Forces and potentials from energy bounds for ¹A₁, ³B₂ and ¹B₂ in H₅³⁺ (zigzag, R = 1.25 bohr)

Two electrons move in the continuum around fixed nuclei: H(1), H(2), H(3), H(4) and H(5) form a planar zigzag with bonds R and angles of 120°, where R = 1.25. In atomic units Ĥ = h₁ + h₂ + 1/r₁₂, with h = −∇²/2 − 1/r_H(1) − 1/r_H(2) − 1/r_H(3) − 1/r_H(4) − 1/r_H(5). Energies omit the nuclear repulsion, 4·1/1.25 + 3·1/2.165 + 2·1/3.307 + 1/4.33 ≈ 5.421. The point group is C2v, with H(1) at (0, −2.17, −0.25), H(2) at (0, −1.08, 0.38) and H(3) at (0, 0, −0.25) and the others placed by symmetry. In each of the sectors ¹A₁ (totally symmetric), ³B₂ (transforming like y) and ¹B₂, the levels are E₀ ≤ E₁ ≤ …, with each multiplet counted once. What does an enclosure of E₀ prove about the exact state?

Bounds are rounded outwards (lower ones and ρ down, upper ones up), and the factor 2λ + 2c − s is rounded up. Relative widths come from the printed numbers.

Certified lower bounds on the levels of h include −3.0291 (1a₁), −2.4959 (1b₂), −1.9142 (2a₁) and −1.4196 (2b₂). Their sums bound the levels of Ĥ, as the repulsion is positive. Bazley's projection, 1/r₁₂ ≥ (Q r₁₂ Q)⁻¹ with Q spanned by the pairs of 36 orbitals, restores part of it:

sector | some low configurations without repulsion | Bazley's E₀ ≥ | Bazley's E₁ ≥
¹A₁ | (1a₁)² −6.0582, (1b₂)² −4.9918, 1a₁ 2a₁ −4.9433 | −5.3761 | −4.5146
³B₂ | 1a₁ 1b₂ −5.5250, 1a₁ 2b₂ −4.4487, 1b₂ 2a₁ −4.4101 | −5.0855 | −4.0563
¹B₂ | 1a₁ 1b₂ −5.5250, 1a₁ 2b₂ −4.4487, 1b₂ 2a₁ −4.4101 | −4.8307 | −4.0335

A normalized ψ of K correlated Gaussians has λ = ⟨Ĥ⟩ and r = (Ĥ − λ)ψ. Even with half its kinetic energy, h is certified to stay above −3.8. So with T the electrons' kinetic energy and any s > 0, Ĥ + c ≥ (T + s)/2 for c = 7.6 + s/2. Given ρ ≤ E₁ and μ ≥ ⟨r|(Ĥ + c)⁻¹|r⟩, the weighted Temple inequality bounds λ − E₀ by ε = μ(ρ + c)/(ρ − λ). Where Bazley's bound on E₀ is closer, ε is the distance to that. The part χ of ψ orthogonal to the exact state lies above ρ and has ⟨χ|Ĥ − E₀|χ⟩ ≤ ε, so ‖χ‖² ≤ b = ε/(ρ − λ) and ⟨χ|T|χ⟩ ≤ τ = 2ε + (2λ + 2c − s)b. By hydrogen's inequality ⟨χ|1/r|χ⟩ ≤ ‖χ‖‖∇χ‖, its 1/r₁₂ is at most √(bτ), and its Σ1/r over both electrons twice that. For an operator A ≥ 0, √⟨A⟩ obeys the triangle inequality, so the exact mean lies between the two values (√⟨ψ|A|ψ⟩ ± √⟨χ|A|χ⟩)², once the larger is divided by 1 − b. Each step is rounded outwards, with μ covering the rounding of λ, and each ± has one more unit in its last digit for the rounding of the root before it.

¹A₁ has ρ = −4.515, s = 1 and c = 8.1. Some smaller bases give:

K | λ | μ | ε | b | τ | √(T in ψ) ± √τ | exact T
32 | −5.3490 | 0.00249 | 0.0108 | 0.0130 | 0.0803 | 1.296 ± 0.285 | [1.0, 2.6]
64 | −5.34986 | 0.000410 | 0.00177 | 0.00213 | 0.0132 | 1.297 ± 0.116 | [1.39, 2.01]
128 | −5.349998 | 5.77×10⁻⁵ | 0.000248 | 0.000298 | 0.00184 | 1.2968 ± 0.0430 | [1.57, 1.80]

At K = 256 (48 s), λ = −5.3500163 and μ = 6.70×10⁻⁶. Rounding up, ε = 0.0000288, b = 0.0000288/0.8350163 = 3.45×10⁻⁵, τ = 2·0.0000288 + 4.50·3.45×10⁻⁵ = 0.000213 and √(bτ) = 8.58×10⁻⁵.

A | mean in ψ | its root ± √(bound in χ) | exact mean | relative width
T | 1.68164 | 1.2968 ± 0.0147 | [1.643, 1.721] | 4.6%
1/r₁₂ | 0.610796 | 0.78153 ± 0.00928 | [0.596, 0.626] | 4.9%
Σ1/r_H(1) | 1.08789 | 1.0430 ± 0.0132 | [1.060, 1.116] | 5.1%
Σ1/r_H(2) | 1.72150 | 1.3121 ± 0.0132 | [1.687, 1.757] | 4.1%
Σ1/r_H(3) | 2.02367 | 1.4226 ± 0.0132 | [1.986, 2.062] | 3.8%

³B₂ has ρ = −4.057, s = 2 and c = 8.6. Some smaller bases give:

K | λ | μ | ε | b | τ | √(T in ψ) ± √τ | exact T
32 | −5.07675 | 0.00182 | 0.00811 | 0.00796 | 0.0565 | 1.418 ± 0.239 | [1.3, 2.8]
64 | −5.07741 | 0.000296 | 0.00132 | 0.00130 | 0.00921 | 1.4184 ± 0.0961 | [1.74, 2.30]
128 | −5.077522 | 3.84×10⁻⁵ | 0.000171 | 0.000168 | 0.00120 | 1.4185 ± 0.0348 | [1.91, 2.12]

At K = 256 (49 s), λ = −5.0775341 and μ = 4.73×10⁻⁶. Rounding up, ε = 0.0000211, b = 0.0000211/1.0205341 = 2.07×10⁻⁵, τ = 2·0.0000211 + 5.05·2.07×10⁻⁵ = 0.000147 and √(bτ) = 5.52×10⁻⁵.

A | mean in ψ | its root ± √(bound in χ) | exact mean | relative width
T | 2.01218 | 1.4185 ± 0.0123 | [1.977, 2.048] | 3.5%
1/r₁₂ | 0.421480 | 0.64921 ± 0.00744 | [0.411, 0.432] | 5.0%
Σ1/r_H(1) | 1.22649 | 1.1075 ± 0.0107 | [1.202, 1.251] | 4.0%
Σ1/r_H(2) | 1.69309 | 1.3012 ± 0.0107 | [1.665, 1.722] | 3.4%
Σ1/r_H(3) | 1.67204 | 1.2931 ± 0.0107 | [1.644, 1.700] | 3.3%

¹B₂ has ρ = −4.034, s = 2 and c = 8.6. Some smaller bases give:

K | λ | μ | ε | b | τ | √(T in ψ) ± √τ | exact T
32 | −4.7989 | 0.00292 | 0.0175 | 0.0229 | 0.164 | 1.382 ± 0.406 | [0.9, 3.3]
64 | −4.79999 | 0.000579 | 0.00346 | 0.00452 | 0.0323 | 1.383 ± 0.181 | [1.4, 2.5]
128 | −4.800192 | 6.98×10⁻⁵ | 0.000416 | 0.000543 | 0.00388 | 1.3828 ± 0.0624 | [1.74, 2.09]

At K = 256 (48 s), λ = −4.8002154 and μ = 8.89×10⁻⁶. Rounding up, ε = 0.0000530, b = 0.0000530/0.7662154 = 6.92×10⁻⁵, τ = 2·0.0000530 + 5.60·6.92×10⁻⁵ = 0.000494 and √(bτ) = 0.000185.

A | mean in ψ | its root ± √(bound in χ) | exact mean | relative width
T | 1.91206 | 1.3828 ± 0.0224 | [1.85, 1.98] | 6.8%
1/r₁₂ | 0.62946 | 0.7934 ± 0.0138 | [0.607, 0.652] | 7.1%
Σ1/r_H(1) | 1.19081 | 1.0912 ± 0.0194 | [1.148, 1.234] | 7.2%
Σ1/r_H(2) | 1.58438 | 1.2587 ± 0.0194 | [1.535, 1.634] | 6.2%
Σ1/r_H(3) | 1.79135 | 1.3384 ± 0.0194 | [1.73, 1.85] | 6.7%

The total energy E is E₀ ∈ [λ − ε, λ] plus the centres' own [5.4213, 5.4214]. The virial theorem gives the force on a uniform stretch, −R dE/dR = E + ⟨T⟩:

state | E | E + ⟨T⟩ | dE/dR | the frame tends to
¹A₁ | [0.0712, 0.0714] | [1.7142, 1.7924] | [−1.434, −1.371] | expand
³B₂ | [0.3437, 0.3439] | [2.3207, 2.3919] | [−1.914, −1.856] | expand
¹B₂ | [0.6210, 0.6212] | [2.4710, 2.6012] | [−2.09, −1.97] | expand

The exact means are ordered (with overlapping ones in braces) as follows.
T: ¹A₁ < {¹B₂, ³B₂}
1/r₁₂: ³B₂ < {¹A₁, ¹B₂}
Σ1/r_H(1): ¹A₁ < {¹B₂, ³B₂}
Σ1/r_H(2): ¹B₂ < {³B₂, ¹A₁}
Σ1/r_H(3): ³B₂ < ¹B₂ < ¹A₁